A particle in a convex quadrilateral

The vertices are A(0, 0), B(3, 0), C(3, 3) and D(0, 2). Bound the lowest eigenvalue λ of the continuum −∇² with hard walls.

Bounds are rounded outwards (lower ones down, upper ones up), and mean energies are rounded up. Gaps come from the printed bounds.

Each side has a linear function d that vanishes on it, and a point's distance from it is d/|∇d|.

side | function | length | value at (3/2, 1) | length/distance
AB | d₁ = y | 3 | 1 | 3
BC | d₂ = 3 − x | 3 | 3/2 | 2
CD | d₃ = x + 6 − 3y | √10 | 9/2 | 20/9
DA | d₄ = x | 2 | 3/2 | 4/3

The area is S = 7.5, the perimeter P = 11.162, and the last column adds up to Q = 8.5556. As 3d₁ + d₂ + d₃ = 9, the inradius is R ≤ 9/(3 + 1 + √10) ≤ 1.257. With j = 2.4048255… the first zero of J₀, the classical inequalities for convex regions give:

name | inequality | bound
Hersch | λ ≥ (π/2R)² | 1.561
Makai | λ ≥ (πP/4S)² | 1.366
Faber–Krahn | λ ≥ πj²/S | 2.422
Pólya–Szegő | λ ≤ j²Q/2S | 3.299
Pólya | λ ≤ (πP/2S)² | 5.466

Next, |∇ψ|² = (1/10)(∂xψ − 3∂yψ)² + (1/10)(3∂xψ + ∂yψ)². The longest chords in these directions are (9/10)×(1, −3) (between B and (21/10, 27/10)) and 1×(3, 1) (between D and C). On a chord t×v, the squared derivative along v costs at least π²/t², so λ ≥ π²(10/81 + 1/10) ≥ 2.205.

Barta's bound is the infimum of −∇²φ/φ for a positive φ. With φ = d₁ d₂ d₃^0.8 d₄^0.7 that ratio is

1.6/d₃² + 0.21/d₄² + 4.8/(d₁d₃) + 1.6/(d₂d₃) + 1.4/(d₂d₄) − 1.12/(d₃d₄).

Exact Bernstein coefficients on 16 triangles show it to be at least 1.9. At (1.7, 1.1), where d = (1.1, 1.3, 4.4, 1.7), it is 1.911. This bound is below Faber–Krahn's.

Crouzeix–Raviart elements prove λ₂ ≥ 5.90, so Temple's bound is mean − variance/(5.90 − mean). The trial states are d₁d₂d₃d₄ times a polynomial. The mean energy and variance below belong to the polynomial that is best for Temple, and Rayleigh's upper bound has its own.

degree | terms | mean | variance | Temple | Rayleigh | gap/Rayleigh | time
0 | 1 | 2.8454 | 1.7305 | 2.278 | 2.8454 | 20% | 4 ms
1 | 3 | 2.7802 | 0.898 | 2.492 | 2.774 | 10% | 5 ms
2 | 6 | 2.733 | 0.062 | 2.713 | 2.732 | 0.70% | 6 ms
4 | 15 | 2.779445 | 0.17521 | 2.7232 | 2.7301 | 0.25% | 10 ms
6 | 28 | 2.75814 | 0.1013 | 2.7258 | 2.7299 | 0.15% | 20 ms
8 | 45 | 2.7432 | 0.0504 | 2.7272 | 2.7299 | 0.099% | 30 ms

Lehmann–Goerisch with 341 quintic finite-element functions gives 2.729846 ≤ λ ≤ 2.729847. At D, with 108.4°, ψ grows as r^1.66, but these polynomials as r².